Magnetization steps of spins 1/2 on a 10-site fragment of the body-centred cubic lattice

All 10 sites have spin s = 1/2. H = Σ J Sᵢ·Sⱼ over 15 bonds:
J = 1 on 1–2, 1–3, 1–4, 2–5, 2–7, 3–6, 3–7, 4–7, 5–8, 5–9, 6–8, 6–10, 7–8, 7–9, 7–10
Bound the lowest energy E(S) of each total spin. With M the total Sᶻ, which M are provably the ground state's in H − hM?

Bounds on E(S) are rounded outwards (lower ones down, upper ones up), and the largest ε is rounded up. Gaps, steps and percentages come from the printed numbers.

The polarized state has E(5) = 15×0.25 = 3.75. A magnon Σ uᵢS⁻ᵢ lowers this by ε if εuᵢ = Σⱼ J sⱼ(uᵢ − uⱼ). Here Σⱼ J sⱼ is 1.5 on {1,2,3,5,6,8}, 1 on {4,9,10} and 3 on {7}, which leads to ε(ε³ − 4ε² + (19/4)ε − 13/8)²(ε³ − 7ε² + (29/2)ε − 35/4) = 0. The largest ε is the top root of ε³ − 7ε² + (29/2)ε − 35/4, just under 3.7684. Magnons are bosons whose hard cores and SᶻSᶻ repulsion (J > 0) only raise the energy, so E(5 − k) ≥ 3.75 − 3.7684k, and ε is the saturation field.

For S = 2, split H − (15/7)M into solvable pieces, whose minima add up to a lower bound. S(A) sums the spins on the sites A, and a ⊗ b → c gives the sizes of two spins and of their sum. M′ is a piece's own M:
  (3/7) S₁·S₂ − (3/7)M′ is least at 1/2 ⊗ 1/2 → 0: (3/7)×(−3/4) − (3/7)×0 = −9/28; likewise S₁·S₃, S₂·S₅, S₃·S₆, S₅·S₈ and S₆·S₈
  (3/7) S₁·S₄ − (3/7)M′ is least at 1/2 ⊗ 1/2 → 0: (3/7)×(−3/4) − (3/7)×0 = −9/28; likewise S₅·S₉ and S₆·S₁₀
  (1/7) S₁·S(2,4) − (3/14)M′ is least at 1/2 ⊗ 1 → 1/2: (1/7)×(−1) − (3/14)×(1/2) = −1/4; likewise S₁·S(3,4), S₅·S(2,9), S₅·S(8,9), S₆·S(3,10) and S₆·S(8,10)
  (1/7) S₂·S(1,5,7) is least at 1/2 ⊗ 3/2 → 1: (1/7)×(−5/4) = −5/28; likewise S₃·S(1,6,7) and S₈·S(5,6,7)
  (3/7) S₇·S(4,9,10) − (6/7)M′ is least at 1/2 ⊗ 3/2 → 1: (3/7)×(−5/4) − (6/7)×1 = −39/28
  (2/7) S₇·S(2,3,4,8,9,10) is least at 1/2 ⊗ 3 → 5/2: (2/7)×(−2) = −4/7
  (2/7) S(1,7)·S(2,3,4) − (3/7)M′ is least at 1 ⊗ 3/2 → 1/2: (2/7)×(−5/2) − (3/7)×(1/2) = −13/14; likewise S(5,7)·S(2,8,9) and S(6,7)·S(3,8,10)
Bonds in several pieces get their full J: 3/7 + 2/7 + 2×1/7 = 1 on 1–2, 1–4; 3×2/7 + 1/7 = 1 on 2–7; 3/7 + 2×2/7 = 1 on 4–7 (and bonds equivalent by symmetry). The pieces' fields total 4×3/7 + 2×3/14 = 15/7 on 1, 2, 3, 5, 6, 8; 6/7 + 2×3/7 + 2×3/14 = 15/7 on 4, 9, 10; 6/7 + 3×3/7 = 15/7 on 7. The sum is −6×9/28 − 3×9/28 − 6×1/4 − 3×5/28 − 39/28 − 4/7 − 3×13/14 = −271/28, so at M = S, E(S) ≥ −271/28 + (15/7)S.

A moment bound minimizes ⟨H⟩ requiring only ⟨O†O⟩ ≥ 0 for spin polynomials O of a given degree (at degree 3, scalars and vectors on connected sites), and that S² acts as S(S+1) in the moments used. From degree 2 it also uses two facts about a sector's lowest state: ⟨[H, Sᵢ·Sⱼ×Sₖ]⟩ = 0, and ⟨[O, [H, O]]⟩ ≥ 0 for O = Σ c Sᵢ·Sⱼ. At S = 2 the sizes are 12 (<0.1 s), 132 (0.1 s) and 409 (0.4 s) moments. Certified bounds on E(S), with the pieces retuned for each S:
S | multiplets | magnons ≥ | pieces ≥ | degree 1 ≥ | degree 2 ≥ | degree 3 ≥ | trial ≤
4 | 9 | −0.019 | −0.065 | −6.604 | −0.019 | −0.019 | −0.018
3 | 35 | −3.787 | −3.036 | −8.820 | −2.420 | −2.389 | −2.388
2 | 75 | −7.556 | −5.393 | −10.447 | −4.282 | −4.253 | −4.249
1 | 90 | −11.324 | −5.750 | −10.767 | −5.516 | −5.508 | −5.507
0 | 42 | −15.092 | −5.750 | −8.549 | −4.680 | −4.624 | −4.617

Relative to the spectrum's width, about 3.75 + 5.507 = 9.257, the worst gaps to the trial energies are 113% for magnons (at S = 0), 12% for pieces (at S = 2), 71% for degree 1 (at S = 4), 0.68% for degree 2 (at S = 0) and 0.076% for degree 3 (at S = 0).

M = S is lowest wherever its trial energy − hS is below the lower bound − hS′ of every other spin S′. That proves these steps below saturation:
  M = 1 between h = 0 and −4.253 + 5.507 = 1.254
  M = 2 between h = −4.249 + 5.508 = 1.259 and −2.389 + 4.249 = 1.86
  M = 3 between h = −2.388 + 4.253 = 1.865 and −0.019 + 2.388 = 2.369
  M = 4 between h = −0.018 + 2.389 = 2.371 and 3.75 + 0.018 = 3.768
The widest of these, at 4/5 of the full M, spans 37% of the saturation field. With the upper and lower bounds swapped, the same test shows that S = 0 is never lowest at any h ≥ 0. The graph is bipartite, so Lieb–Mattis gives S = 1 at h = 0 without any numerics.